Frustrating spins 5/2 on a ring of 6 with second-neighbour bonds

All 6 sites have spin s = 5/2. H = Σ J Sᵢ·Sⱼ over 12 bonds:
J = 2 on 1–2, 1–6, 3–4, 4–5
J = 1 on 1–3, 1–5, 2–4, 4–6
J = x on 2–3, 2–6, 3–5, 5–6
As x rises from 0, bound the first point x* at which the ground state's total spin changes.

Bounds are rounded outwards (lower ones down, upper ones up), and the intercepts and slopes of the states' lines are rounded up. Percentages come from the printed bounds.

Write H = A + xB. For x ≤ 0, Lieb–Mattis applies to the sublattices {1,4} and {2,3,5,6}, of spins 2×5/2 = 5 and 4×5/2 = 10, so S = 5. Let E be the lowest energy with S = 5, and F that of the other 15 sectors. Certified diagonalization (0.5 s) gives, at x = 0:
S | multiplets | energy ≥ | slope ⟨B⟩ ≤
1 | 315 | −56.111 | 7.305
2 | 475 | −62.761 | 10.935
3 | 575 | −69.496 | 15.070
4 | 609 | −76.291 | 19.710
5 | 581 | −83.129 | 24.854
6 | 505 | −74.051 | 24.873
7 | 405 | −63.468 | 24.893
8 | 300 | −51.383 | 24.913
The 8 sectors left out have energy ≥ −49.608.

Split B into solvable pieces, with S(…) summing spins:
  S(2,5)·S(3,6) ≥ −5×(5 + 1) = −30
So B ≥ −30. By Weyl, F ≥ −76.291 − 30x while E's state at x = 0 gives E ≤ −83.128 + 24.854x, so x* ≥ 6.837/54.854 ≥ 0.124.

E and F are concave, so they lie above their chords and below their states' lines ⟨A⟩ + x⟨B⟩. The spin holds while one of E's lines is under F's chords, and has changed once one of F's lines is under E's chords. A coarse scan first finds the spin changed at x = 1, so start there.
x = 1: E ≥ −58.323 with line −83.066 + 24.745x, and F ≥ −62.641 (S = 2) with line −60.556 − 2.083x.
  −83.066 + 24.745x minus F's chord is −6.775 at 0 and 4.32 at 1, so x* ≥ 1×6.775/11.095 ≥ 0.61.
  −60.556 − 2.083x minus E's chord is 22.573 at 0 and −4.316 at 1, so x* ≤ 1×22.573/26.889 ≤ 0.84.
x = 0.7: E ≥ −65.753 with line −83.103 + 24.788x, and F ≥ −65.206 (S = 4) with line −75.589 + 14.834x.
  [0, 0.7] is safe: at worst, at 0.7, −65.751 < −65.206.
  −83.103 + 24.788x minus F's chord is −0.5454 at 0.7 and 4.326 at 1, so x* ≥ 0.7 + 0.3×0.5454/4.8714 ≥ 0.733.
  −75.589 + 14.834x minus E's chord is 0.5478 at 0.7 and −2.432 at 1, so x* ≤ 0.7 + 0.3×0.5478/2.9798 ≤ 0.756.
x = 0.77: E ≥ −64.0174 with line −83.0967 + 24.7786x, and F ≥ −64.1676 (S = 4) with line −75.5848 + 14.8278x.
  −83.0967 + 24.7786x minus F's chord is −0.54568 at 0.7 and 0.150422 at 0.77, so x* ≥ 0.7 + 0.07×0.54568/0.696102 ≥ 0.7548.
  −75.5848 + 14.8278x minus E's chord is 0.54766 at 0.7 and −0.149994 at 0.77, so x* ≤ 0.7 + 0.07×0.54766/0.697654 ≤ 0.7550.

So 0.7548 ≤ x* ≤ 0.7550. The width is 0.026% of the lower end, and Weyl's bound reached 16% of that end. To first order in x, S = 4 would cross at (−76.291 + 83.129)/(24.854 − 19.71) ≈ 1.33. Classical spins start to cant near 0.750. Further diagonalization finds a ground state with S = 4 at x = 0.757; S = 2 at x = 1; S = 0 at x = 1.5; S = 1 at x = 2; S = 2 at x = 3; S = 4 at x = 5; S = 0 at x = 10.